Classical spins with off-diagonal terms on the simple cubic lattice, with J₁, Γ₂ and J₃

The infinite simple cubic lattice consists of the integer points (x, y, z), with metric R² = x² + y² + z². Each site has a classical unit vector S in three dimensions, and each pair of class 1 has the energy J₁ S·S′, each pair of class 2 has the energy −Γ₂ n_αn_β(S_αS′_β + S_βS′_α) and each pair of class 3 has the energy J₃ S·S′. For the separation (x, y, z) from S to S′, n is the shortest integer vector along it, and α, β are the axes on which n is not zero.

class | R² | example | pairs per site
1 | 1 | (0,0,0) to (1,0,0) | 3
2 | 2 | (0,0,0) to (1,1,0) | 6
3 | 3 | (0,0,0) to (1,1,1) | 4

Bound the ground-state energy per site, E₀, for (J₁, Γ₂, J₃) = (−2, −1, 1), (−6, −3, 2), (−4, −2, 1) and (1, 3, 1).

Decimal bounds are rounded outwards (lower ones down, upper ones up). Gaps come from the printed bounds.

The Luttinger–Tisza method relaxes |S| = 1 on every site to ⟨|S|²⟩ = 1 on average. The energy is then a quadratic form in Fourier modes, so E₀ ≥ min λ(k), where λ is the lowest eigenvalue of Λ = ½ Σ M e^(ik·r), summed over the separations r, with M the matrix of a bond S·MS′. Here k·r = ux + vy + wz. The nonzero upper entries are
Λ(x,x) = Λ(y,y) = Λ(z,z) = J₁(cos u + cos v + cos w) + 4J₃ cos u cos v cos w
Λ(x,y) = 2Γ₂ sin u sin v
Λ(x,z) = 2Γ₂ sin u sin w
Λ(y,z) = 2Γ₂ sin v sin w

Symmetric points of the zone, with some exact eigenvalues, are:
k₁ = (0°, 0°, 0°): 3J₁ + 4J₃ (×3)
k₂ = (180°, 0°, 0°): J₁ − 4J₃ (×3)
k₃ = (180°, 180°, 0°): 4J₃ − J₁ (×3)
k₄ = (180°, 180°, 180°): −3J₁ − 4J₃ (×3)

For (−2, −1, 1), the largest singular value of M is 2 in class 1, 1 in class 2 and 1 in class 3, so term by term E₀ ≥ −3·2 − 6·1 − 4·1 = −16.
In floating point, λ = −2, −6, 6, 2 at the symmetric points. The least found is −6, at k₂. A grid of N steps along each reciprocal period misses at most B(2π/N)²/8, where B sums bounds on Λ's second derivatives in those phases. With B = 30, the grids N = 8, 64, 8192 (refined only where needed, in interval arithmetic) each have the least λ = −6, and so prove E₀ ≥ −8.4, −6.037, −6.0001, in 0.7 s.
Collinear spins with periods (1,0,0), (0,1,0), (0,0,2), pointing along [0,0,−1] at (0,0,0); [0,0,1] at (0,0,1), have energies per site, coupling by coupling, of (−2, 0, −4) and E = −6. So −6.0001 ≤ E₀ ≤ −6. Relative to the size of the upper bound, the gaps were 167% (terms) and 0.0017% (Luttinger–Tisza, all from the grid and rounding).

For (−6, −3, 2), the largest singular value of M is 6 in class 1, 3 in class 2 and 2 in class 3, so term by term E₀ ≥ −3·6 − 6·3 − 4·2 = −44.
Here λ = −10, −14, 14, 10 at the symmetric points. The least found is −17, at k = (60°, 60°, 60°). With B = 78, the grids N = 8, 64, 8192 have the least λ = −16.1699, −16.9812, −17.0000, and so prove E₀ ≥ −22.2, −17.076, −17.0001, in 0.9 s. The eigenvector there is linearly polarized.
Coplanar spins, optimized in the 8-site cell with periods (1,0,0), (0,1,2), (0,3,−2) (directions not listed), have energies (−6.5146, −0.5262, −6.9904) and E ≤ −14.0312. So −17.0001 ≤ E₀ ≤ −14.0312. The gaps were 214% (terms) and 21% (Luttinger–Tisza).

For (−4, −2, 1), the largest singular value of M is 4 in class 1, 2 in class 2 and 1 in class 3, so term by term E₀ ≥ −3·4 − 6·2 − 4·1 = −28.
Here λ = −8, −8, 8, 8 at the symmetric points. The least found is −11.5177, at k = (57.6°, 57.6°, 57.6°). With B = 48, the grids N = 8, 64, 8192 have the least λ = −11.0711, −11.5117, −11.51768, and so prove E₀ ≥ −14.8, −11.570, −11.5177, in 0.8 s. The eigenvector there is linearly polarized.
Coplanar spins, optimized in the 6-site cell with periods (1,0,1), (0,1,1), (2,2,−2) (directions not listed), have energies (−5.35946, −4.63397, 0.63450) and E ≤ −9.3589. So −11.5177 ≤ E₀ ≤ −9.3589. The gaps were 199% (terms) and 23% (Luttinger–Tisza).

For (1, 3, 1), the largest singular value of M is 1 in class 1, 3 in class 2 and 1 in class 3, so term by term E₀ ≥ −3·1 − 6·3 − 4·1 = −25.
Here λ = 7, −3, 3, −7 at the symmetric points. The least found is −15/2, at k = (180°, 120°, 120°). With B = 51, the grids N = 8, 64, 8192 have the least λ = −7.4142, −7.4984, −15/2, and so prove E₀ ≥ −11.4, −7.560, −7.5001, in 2 s. The eigenvector there is linearly polarized.
Collinear spins with periods (1,1,0), (1,0,1), (0,1,1), pointing along [0,−1,0] at (0,0,0); [0,1,0] at (1,0,0), have energies (−3, 0, −4) and E = −7. So −7.5001 ≤ E₀ ≤ −7. The gaps were 257% (terms) and 7.1% (Luttinger–Tisza).